Bounds on BLiH⁷⁺ (equilateral triangle, R = 0.8 bohr) carried over from other molecules

Two electrons move in the continuum around fixed nuclei: B, Li and H form an equilateral triangle of side R, where R = 0.8. In atomic units Ĥ = h₁ + h₂ + 1/r₁₂, with h = −∇²/2 − 5/r_B − 3/r_Li − 1/r_H. Energies omit the nuclear repulsion, 3/0.8 + 5/0.8 + 15/0.8 = 28.75. The point group is Cs, with B at (0.32, 0, 0), Li at (−0.46, 0.19, 0) and H at (−0.23, −0.58, 0). How well do certified results for other charges and sizes bound the energy E of its lowest singlet and triplet, with no new integral?

Bounds are rounded outwards (lower ones down, upper ones up), with L/κ and its weighted sum rounded down and the cost of missing charge up. Percentages come from the printed numbers.

Let another molecule have the certified lower bound L, and fit on some of these centres when enlarged κ times. Scaling gives κT − ΣZ/r + 1/r₁₂ ≥ L/κ with its charges Z, where T is the kinetic energy. From a library of solved molecules of comparable charge and size, a linear program picks some, with weights w that use no more repulsion than Ĥ has (Σw ≤ 1), and leave a share t = 1 − Σwκ ≥ 0 of T. If charges totalling z are missing once w is rounded down, they and tT are bounded like a hydrogenic atom, which costs z²/t for singlets and 5z²/(8t) for triplets. Then E is at least Σ wL/κ less that cost. Each row names a molecule, its charges and the centres that it is put on, and κ is the first two centres' distance here over that in the molecule (rounded up if irrational).

singlets of diatomics | L | κ | Z at B | Z at Li | Z at H | L/κ | w
LiHe³⁺ (3, 2) on B, Li | −10.109 | 0.8/1.5 = 8/15 | 3 | 2 | 0 | −18.955 | 1/3
Be₂⁶⁺ (4, 4) on B, Li | −23.854 | 0.8/1 = 0.8 | 4 | 4 | 0 | −29.818 | 0.25
CB⁹⁺ (6, 5) on B, H | −51.191 | 0.8/0.6 = 4/3 | 6 | 0 | 5 | −38.394 | 1/6
OC¹²⁺ (8, 6) on B, Li | −84.816 | 0.8/0.5 = 1.6 | 8 | 6 | 0 | −53.010 | 2/9
OC¹²⁺ (8, 6) on B, H | −84.816 | 0.8/0.5 = 1.6 | 8 | 0 | 6 | −53.010 | 1/36
weighted sum |  | 1 | 5 | 3 | 1 | −33.4244 | 1

No charge is missing, so E ≥ −33.4244.

singlets of up to three centres | L | κ | Z at B | Z at Li | Z at H | L/κ | w
OC¹²⁺ (8, 6) on B, Li | −84.816 | 0.8/0.5 = 1.6 | 8 | 6 | 0 | −53.010 | 0.25
BeHeH⁵⁺ (4, 2, 1) on B, Li, H | −19.871 | 0.8/1 = 0.8 | 4 | 2 | 1 | −24.839 | 0.5
BeHe₂⁶⁺ (4, 2, 2) on B, Li, H | −22.048 | 0.8/1 = 0.8 | 4 | 2 | 2 | −27.560 | 0.25
weighted sum |  | 1 | 5 | 3 | 1 | −32.5620 | 1

No charge is missing, so E ≥ −32.5620. From above, the library's best singlet trial function for this shape, that of BeHeH⁵⁺ (4, 2, 1) on B, Li, H, with κ = 0.8, has T ≤ 13.239, 1/r₁₂ ≤ 2.116 and Σ1/r ≥ 7.163 at B, 2.229 at Li and 2.111 at H, so E ≤ 13.239/0.8² + (2.116 − 5·7.163 − 3·2.229 − 2.111)/0.8 ≤ −32.435.

triplets of diatomics | L | κ | Z at B | Z at Li | Z at H | L/κ | w
LiHe³⁺ (3, 2) on B, Li | −9.062 | 0.8/1.5 = 8/15 | 3 | 2 | 0 | −16.992 | 0.214
Li₂⁴⁺ (3, 3) on B, Li | −12.860 | 0.8/1.25 = 0.64 | 3 | 3 | 0 | −20.094 | 0.357
Be₂⁶⁺ (4, 4) on B, Li | −22.842 | 0.8/1 = 0.8 | 4 | 4 | 0 | −28.553 | 0.035
OC¹²⁺ (8, 6) on B, Li | −74.797 | 0.8/0.5 = 1.6 | 8 | 6 | 0 | −46.749 | 0.226
OC¹²⁺ (8, 6) on B, H | −74.797 | 0.8/0.5 = 1.6 | 8 | 0 | 6 | −46.749 | 0.166
weighted sum |  | 18709/18750 | 4.989 | 2.995 | 0.996 | −30.1349 | 0.998

With z = 0.011 + 0.005 + 0.004 and t = 41/18750, E ≥ −30.1349 − 0.1144 = −30.2493.

triplets of up to three centres | L | κ | Z at B | Z at Li | Z at H | L/κ | w
OB¹¹⁺ (8, 5) on B, Li | −66.849 | 0.8/0.5 = 1.6 | 8 | 5 | 0 | −41.781 | 0.25
BeHeH⁵⁺ (4, 2, 1) on B, Li, H | −16.519 | 0.8/1 = 0.8 | 4 | 2 | 1 | −20.649 | 0.25
BeHe₂⁶⁺ (4, 2, 2) on B, Li, H | −18.946 | 0.8/1 = 0.8 | 4 | 2 | 2 | −23.683 | 0.25
BeLiH⁶⁺ (4, 3, 1) on B, Li, H | −20.239 | 0.8/1 = 0.8 | 4 | 3 | 1 | −25.299 | 0.25
weighted sum |  | 1 | 5 | 3 | 1 | −27.8530 | 1

No charge is missing, so E ≥ −27.8530. From above, the library's best triplet trial function for this shape, that of LiHeH⁴⁺ (3, 2, 1) on B, Li, H, with κ = 0.64, has T ≤ 7.526, 1/r₁₂ ≤ 0.779 and Σ1/r ≥ 3.922 at B, 2.946 at Li and 1.712 at H, so E ≤ 7.526/0.64² + (0.779 − 5·3.922 − 3·2.946 − 1.712)/0.64 ≤ −27.533.

Solving this system directly shows the losses. In brackets is each bound's distance from the direct upper bound, relative to the ionization energy (the ion's ground energy, from a separate trial function, less this level's upper bound: −17.660 + 32.472 = 14.812 for ¹A′, −17.660 + 27.622 = 9.962 for ³A′):

spin | direct enclosure | direct, without electron repulsion | carried lower bounds | carried upper bound
singlet | [−32.4725510, −32.4724832] | −35.374 (20%) | −33.4244 (6.4%), −32.5620 (0.60%) | −32.435 (0.25%)
triplet | [−27.622643, −27.622360] | −28.929 (13%) | −30.2493 (26%), −27.8530 (2.3%) | −27.533 (0.90%)

The carried bounds alone put the triplet at least 4.5820 above the singlet.